Building the Kantorovich potential of three electrons on 6 sites of a face-centred cubic lattice

A finite lattice model has three electrons, at most one per site. With coordinates in units of 1/√2, the sites are A (2,0,0), B (1,1,0), C (1,0,1), D (0,1,1), E (2,1,1), F (1,2,1). The softened Coulomb pair energy 180/(r + 1) is rounded to w = 90, 75, 66 at squared distances r² = 1, 2, 3. The mean occupations are ρ = A 0.3, B 0.8, C 0.6, D 0.4, E 0.6, F 0.3. A plan is a mixture of configurations (lists of occupied sites) with these means, and V is the least mean repulsion of any plan. No quantum state with these occupations has less.

The pair energies are
   B  C  D  E  F
A 90 90 66 90 66
B    90 90 90 90
C       90 90 75
D          75 90
E             90

Given any potential u on the sites, call a configuration's repulsion minus its sum of u its net energy. If c is the lowest of the 20 net energies, averaging gives V ≥ c + Σ u_i ρ_i. Start from the Hartree potential Σ_{j≠i} w_ij ρ_j, rounded: u = A 226, B 198, C 212, D 218, E 210, F 227. The lowest is ADF, with c = 222 − 226 − 218 − 227 = −449, so V ≥ −449 + 634.7 = 185.7.

If every lowest configuration has at most k electrons in a set S, but ρ(S) > k, raising u on S by δ gains δ(ρ(S) − k), until a fuller configuration ties. Each step scans many sets for an S with a large gain. It lists the configurations that are lowest, then one that ties with them soonest and its present net energy.
1. S = BE has ρ = 1.4 but gets none from ADF. ADE has 1 there, at 231 − 226 − 218 − 210 = −423, so δ = 26. Now u = (226, 224, 212, 218, 236, 227), c = −449, V ≥ 222.1.
2. S = BC has ρ = 1.4 but gets none from ADE, ADF. ACF has 1 there, at 231 − 226 − 212 − 227 = −434, so δ = 15. Now u = (226, 239, 227, 218, 236, 227), c = −449, V ≥ 243.1.
3. S = BCD has ρ = 1.8 but gets 1 from ACF, ADE, ADF. BCF has 2 there, at 255 − 239 − 227 − 227 = −438, so δ = 11. Now u = (226, 250, 238, 229, 236, 227), c = −460, V ≥ 251.9.
4. S = ABCE has ρ = 2.3 but gets at most 2 from ACF, ADE, ADF, BCF, BDE. BCE has 3 there, at 270 − 250 − 238 − 236 = −454, so δ = 6. Now u = (232, 256, 244, 229, 242, 227), c = −472, V ≥ 253.7.
5. S = AB has ρ = 1.1 but gets 1 from ACF, ADE, BCE, BCF, BDE. ABD has 2 there, at 246 − 232 − 256 − 229 = −471, so δ = 1. Now u = (233, 257, 244, 229, 242, 227), c = −473, V ≥ 253.8.

The lowest configurations can now be mixed into ρ, and such a plan attains the bound:
probability | configuration | repulsion | sum of u
0.3 | BCE | 90 + 90 + 90 = 270 | 743
0.3 | BCF | 90 + 90 + 75 = 255 | 728
0.2 | ADE | 66 + 90 + 75 = 231 | 704
0.1 | ABD | 90 + 66 + 90 = 246 | 719
0.1 | BDE | 90 + 90 + 75 = 255 | 728
Hence V = 0.3·270 + 0.3·255 + 0.2·231 + 0.1·246 + 0.1·255 = 253.8, which is 63.36 below the mean field, Σ_{i<j} w_ij ρ_i ρ_j = 317.16. Relative to that 63.36, the gap was 107% initially, 50% after step 1, 3.0% after step 3 and 0.16% after step 4.

Since c doesn't depend on ρ, the same u is a tangent bound for every other density:
charge moved | tangent bound | exact | an optimal plan
0.1 from D to A | 253.8 + 0.1·4 = 254.2 | 254.4 | 0.4 BCE + 0.2 ADE + 0.2 BCF + 0.1 ABD + 0.1 ABF
0.2 from C to E | 253.8 − 0.2·2 = 253.4 | 255.3 | 0.3 BCE + 0.3 BDE + 0.2 ABF + 0.1 ADE + 0.1 CEF
0.4 from E to F | 253.8 − 0.4·15 = 247.8 | 248.4 | 0.6 BCF + 0.1 ABD + 0.1 ADE + 0.1 ADF + 0.1 BDE
0.6 from E to D | 253.8 − 0.6·13 = 246 | 258 | 0.6 BCD + 0.2 ADF + 0.1 ABD + 0.1 BDF